Is the CCSD density matrix that of any state? The pyrylium ion (C₅H₅O⁺) with C2–H2 and C5–H5 at 2.2 Å, (10e, 10o)

The model geometry is planar C2v, with these bond lengths in Å: C1–C2, C1–C5 1.39; C2–C3, C4–C5 1.38; C3–O, C4–O 1.31; C1–H1 1.08; C2–H2, C5–H5 1.08; C3–H3, C4–H4 1.08. Angles: C5–C1–C2 119°, C3–C2–C1 118°, H2–C2–C1 122°, H3–C3–C2 124°. From there C2–H2 and C5–H5 are set to 2.2 Å, the pieces moving rigidly. H is the Coulomb Hamiltonian of 10 electrons in the 10 natural orbitals of a ¹A₁ CASSCF/6-31G solution, with 16 inner orbitals (9 a₁, 1 a₂, 1 b₁, 5 b₂) kept full. This finite model is defined by its integrals in double precision, and its lower bounds say nothing about the continuum.

Orbitals (C2v labels; main atomic weights):
1 (a₁): σ(C1–C2, C1–C5); C2/C5 2p 38%, C1 2s 25%, C1 2p 22%
2 (b₂): σ(C1–C2, C1–C5); C1 2p 50%, C2/C5 2p 31%
3 (b₁): π(C1–C2, C1–C5); C2/C5 2p 50%, C1 2p 40%
4 (a₁): σ(C2–H2, C5–H5); C2/C5 2p 42%, H2/H5 1s 40%
5 (b₂): σ(C2–H2, C5–H5); H2/H5 1s 49%, C2/C5 2p 42%
6 (a₁): σ*(C2–H2, C5–H5); H2/H5 1s 60%, C2/C5 2p 25%
7 (b₂): σ*(C2–H2, C5–H5); H2/H5 1s 51%, C2/C5 2p 38%
8 (b₁): π*(C1–C2, C1–C5); C1 2p 59%, C2/C5 2p 29%
9 (a₁): σ*(C1–C2, C1–C5); C1 2s 36%, C2/C5 2p 32%, C2/C5 2s 15%
10 (b₂): σ*(C1–C2, C1–C5); C1 2p 46%, C2/C5 2p 29%

The determinant Φ with occupations |2222200000⟩ lies at −266.3027 hartree. E is H's lowest singlet eigenvalue, in millihartree (mEh) from there, and −E will be called the correlation energy. Which positivity conditions do the CCSD moments break, and does that take the CCSD energy below E?

Energy bounds are rounded outwards (lower ones down, upper ones up), and the Hartree–Fock, MP2, CCSD and CCSD(T) energies towards E. The bounds' gaps, and the percentages that follow, come from the printed numbers.

⟨H⟩ is linear in the one- and two-electron density matrices (the moments), so its minimum under conditions that every state obeys is a lower bound, here certified in interval arithmetic. The minimizing moments are called the optimum. With annihilators a, occupations n = a†a and their total N, ⟨B†B⟩ ≥ 0 for any linear combination B of monomials aa (D), a†a† (Q) or a†a (G). For aaa (T1) or a†aa (T2), the three-electron terms cancel in ⟨B†B + BB†⟩ ≥ 0. The moments are spin-invariant, and obey the sum rules ⟨X(N − 10)⟩ = ⟨XS_z⟩ = 0 for X = 1 or a†a.

Full CI (5,068 ¹A₁ functions) gives a state Ψ with the leading weights |2222200000⟩ 0.697, |2221111000⟩ 0.121, |2222020000⟩ 0.042, |2222002000⟩ 0.029, |2220220000⟩ 0.028, |2220202000⟩ 0.024. Ψ proves E ≤ −218.538 and is numerically exact, so a lower bound's gap to that is its own slack. MP2, CCSD (iterated from the CISD amplitudes) and CCSD(T) are floating-point values for the same H, on the restricted Hartree–Fock solution that Φ relaxes to. Its HOMO–LUMO gap is 0.39 hartree. In mEh from Φ, it lies at −3.387, MP2 at −132.991, CCSD at −216.268 and CCSD(T) at −218.168.

The CCSD moments are symmetrized matrix elements between its left (Λ) and right states. They obey the sum rules and give its energy, but since the two states differ, squares need not be positive. Like the optima, they are uncertified. In this selection, n with no arrow counts both spins, and S is an orbital's spin.
rounded mean of | Ψ | CCSD | DQG+T1+T2 | DQG
n₁ | 1.984 | 1.985 | 1.984 | 1.979
n₂ | 1.982 | 1.983 | 1.981 | 1.977
n₃ | 1.964 | 1.966 | 1.963 | 1.953
n₄ | 1.719 | 1.724 | 1.719 | 1.718
n₅ | 1.680 | 1.684 | 1.679 | 1.674
n₆ | 0.317 | 0.313 | 0.318 | 0.325
n₇ | 0.284 | 0.279 | 0.285 | 0.285
n₈ | 0.037 | 0.035 | 0.037 | 0.048
n₉ | 0.017 | 0.016 | 0.018 | 0.021
n₁₀ | 0.016 | 0.015 | 0.017 | 0.021
a†₆↑a†₆↓a₅↓a₅↑ | −0.199 | −0.206 | −0.200 | −0.213
a†₇↑a†₇↓a₅↓a₅↑ | −0.174 | −0.166 | −0.174 | −0.178
a†₆↑a†₆↓a₄↓a₄↑ | −0.170 | −0.162 | −0.170 | −0.166
S₄·S₅ | −0.094 | −0.108 | −0.093 | −0.078
S₃·S₈ | −0.006 | −0.006 | −0.006 | −0.005

An eigenvalue is the least value of a condition's mean square over B with coefficients of norm 1. For the CCSD moments:
condition | eigenvalue | its operator B
D | −0.0012 | 0.96 a₇↓a₇↑ + 0.16 a₄↓a₄↑ + 0.15 a₅↓a₅↑ − 0.15 a₆↓a₆↑ + …
Q | −0.0015 | 0.96 a†₄↑a†₄↓ + 0.17 a†₇↑a†₇↓ + 0.16 a†₆↑a†₆↓ − 0.11 a†₅↑a†₅↓ + …
G | −0.0017 | 0.66 a†₄↑a₇↑ + 0.66 a†₄↓a₇↓ + 0.14 a†₇↑a₄↑ + 0.14 a†₇↓a₄↓ + 0.14 a†₆↑a₅↑ + …
T1 | −0.00005 | 0.39 a₆↓a₆↑a₄↑ − 0.37 a₇↑a₅↓a₄↑ − 0.37 a₆↑a₄↓a₄↑ + 0.31 a₇↓a₆↑a₅↑ + 0.31 a₇↑a₅↑a₄↓ + …
T2 | −0.012 | 0.33 n₇↑a₅↑ + 0.31 n₇↓a₅↑ + 0.31 n₆↓a₅↑ + 0.30 n₆↑a₅↑ − 0.27 a†₅↓a₆↓a₆↑ + …

CCSD violates D, for example on orbitals 4, 5 [σ(C2–H2, C5–H5)] and 7 [σ*(C2–H2, C5–H5)]. Take B₁ = a₄↓a₄↑, B₂ = a₅↓a₅↑ and B₃ = a₇↓a₇↑.
rounded mean of | Ψ | CCSD
B₁†B₁ = n₄↑n₄↓ | 0.7951 | 0.7880
B₂†B₂ = n₅↑n₅↓ | 0.7758 | 0.7680
B₃†B₃ = n₇↑n₇↓ | 0.0778 | 0.0655
B₁†B₂ = a†₄↑a†₄↓a₅↓a₅↑ | 0.0627 | 0.0728
B₁†B₃ = a†₄↑a†₄↓a₇↓a₇↑ | −0.1645 | −0.1712
B₂†B₃ = a†₅↑a†₅↓a₇↓a₇↑ | −0.1736 | −0.1656
For B = B₁ + B₂ + 5B₃, the last column gives ⟨B†B⟩ = 0.7880 + 0.7680 + 25×0.0655 + 2×0.0728 − 10×0.1712 − 10×0.1656 = −0.0289, against 0.2603 in Ψ.

CCSD violates Q, for example on orbitals 4 [σ(C2–H2, C5–H5)] and 6, 7 [σ*(C2–H2, C5–H5)]. Take B₁ = a†₇↑a†₇↓, B₂ = a†₆↑a†₆↓ and B₃ = a†₄↑a†₄↓.
rounded mean of | Ψ | CCSD
B₁†B₁ = (1−n₇↑)(1−n₇↓) = 1 − n₇↑ − n₇↓ + n₇↑n₇↓ | 0.7934 | 0.7863
B₂†B₂ = (1−n₆↑)(1−n₆↓) = 1 − n₆↑ − n₆↓ + n₆↑n₆↓ | 0.7773 | 0.7696
B₃†B₃ = (1−n₄↑)(1−n₄↓) = 1 − n₄↑ − n₄↓ + n₄↑n₄↓ | 0.0760 | 0.0636
B₁†B₂ = a₇↓a₇↑a†₆↑a†₆↓ = a†₆↑a†₆↓a₇↓a₇↑ | 0.0630 | 0.0730
B₁†B₃ = a₇↓a₇↑a†₄↑a†₄↓ = a†₄↑a†₄↓a₇↓a₇↑ | −0.1645 | −0.1712
B₂†B₃ = a₆↓a₆↑a†₄↑a†₄↓ = a†₄↑a†₄↓a₆↓a₆↑ | −0.1700 | −0.1618
For B = B₁ + B₂ + 5B₃, the last column gives ⟨B†B⟩ = 0.7863 + 0.7696 + 25×0.0636 + 2×0.0730 − 10×0.1712 − 10×0.1618 = −0.0381, against 0.2517 in Ψ.

CCSD violates G, for example on orbitals 4, 5 [σ(C2–H2, C5–H5)] and 6, 7 [σ*(C2–H2, C5–H5)]. Take B₁ = a†₆↑a₄↓, B₂ = a†₇↑a₅↓ and B₃ = a†₄↑a₆↓.
rounded mean of | Ψ | CCSD
B₁†B₁ = n₄↓(1−n₆↑) = n₄↓ − n₄↓n₆↑ | 0.7821 | 0.7706
B₂†B₂ = n₅↓(1−n₇↑) = n₅↓ − n₅↓n₇↑ | 0.7805 | 0.7688
B₃†B₃ = (1−n₄↑)n₆↓ = n₆↓ − n₄↑n₆↓ | 0.0811 | 0.0647
B₁†B₂ = a†₄↓a₆↑a†₇↑a₅↓ = −a†₄↓a†₇↑a₆↑a₅↓ | 0.0594 | 0.0657
B₁†B₃ = a†₄↓a₆↑a†₄↑a₆↓ = −a†₄↑a†₄↓a₆↓a₆↑ | 0.1700 | 0.1618
B₂†B₃ = a†₅↓a₇↑a†₄↑a₆↓ = a†₄↑a†₅↓a₇↑a₆↓ | 0.1712 | 0.1685
For B = B₁ + B₂ − 5B₃, the last column gives ⟨B†B⟩ = 0.7706 + 0.7688 + 25×0.0647 + 2×0.0657 − 10×0.1618 − 10×0.1685 = −0.0147, against 0.2969 in Ψ.

The lower bounds L are:
conditions | L | gap over −E | seconds
DQ | −2388.109 | 993% | 0.3
DQG | −232.992 | 6.6% | 0.4
DQG+T1 | −224.476 | 2.7% | 1.1
DQG+T1+T2 | −219.107 | 0.26% | 9.8
Each comes with an identity ⟨H⟩ − L = a sum of squares, which holds for any moments that obey the sum rules. Split by condition, the certificates found give, in mEh:
certificate | moments | D | Q | G | T1 | T2 | rounding | ⟨H⟩ − L
DQ | Ψ | 1079.428 | 1090.142 | – | – | – | 0.001 | 2169.571
DQ | CCSD | 1081.582 | 1090.259 | – | – | – | 0.000 | 2171.841
DQG | Ψ | 1.896 | 1.245 | 11.312 | – | – | 0.001 | 14.454
DQG | CCSD | 1.856 | 1.317 | 13.551 | – | – | 0.000 | 16.724
DQG+T1 | Ψ | 0.242 | 0.132 | 2.246 | 3.317 | – | 0.001 | 5.938
DQG+T1 | CCSD | 0.254 | 0.234 | 4.188 | 3.531 | – | 0.001 | 8.208
DQG+T1+T2 | Ψ | 0.004 | 0.032 | 0.153 | 0.014 | 0.364 | 0.002 | 0.569
DQG+T1+T2 | CCSD | 0.012 | 0.106 | 0.686 | 0.083 | 1.951 | 0.001 | 2.839

CCSD is at least 2.270 mEh above E (about 1.0% of −E), although no state has its moments. CCSD(T) is at least 0.370 mEh above E (about 0.17% of −E). MP2 is at least 85.547 mEh above E (about 39% of −E).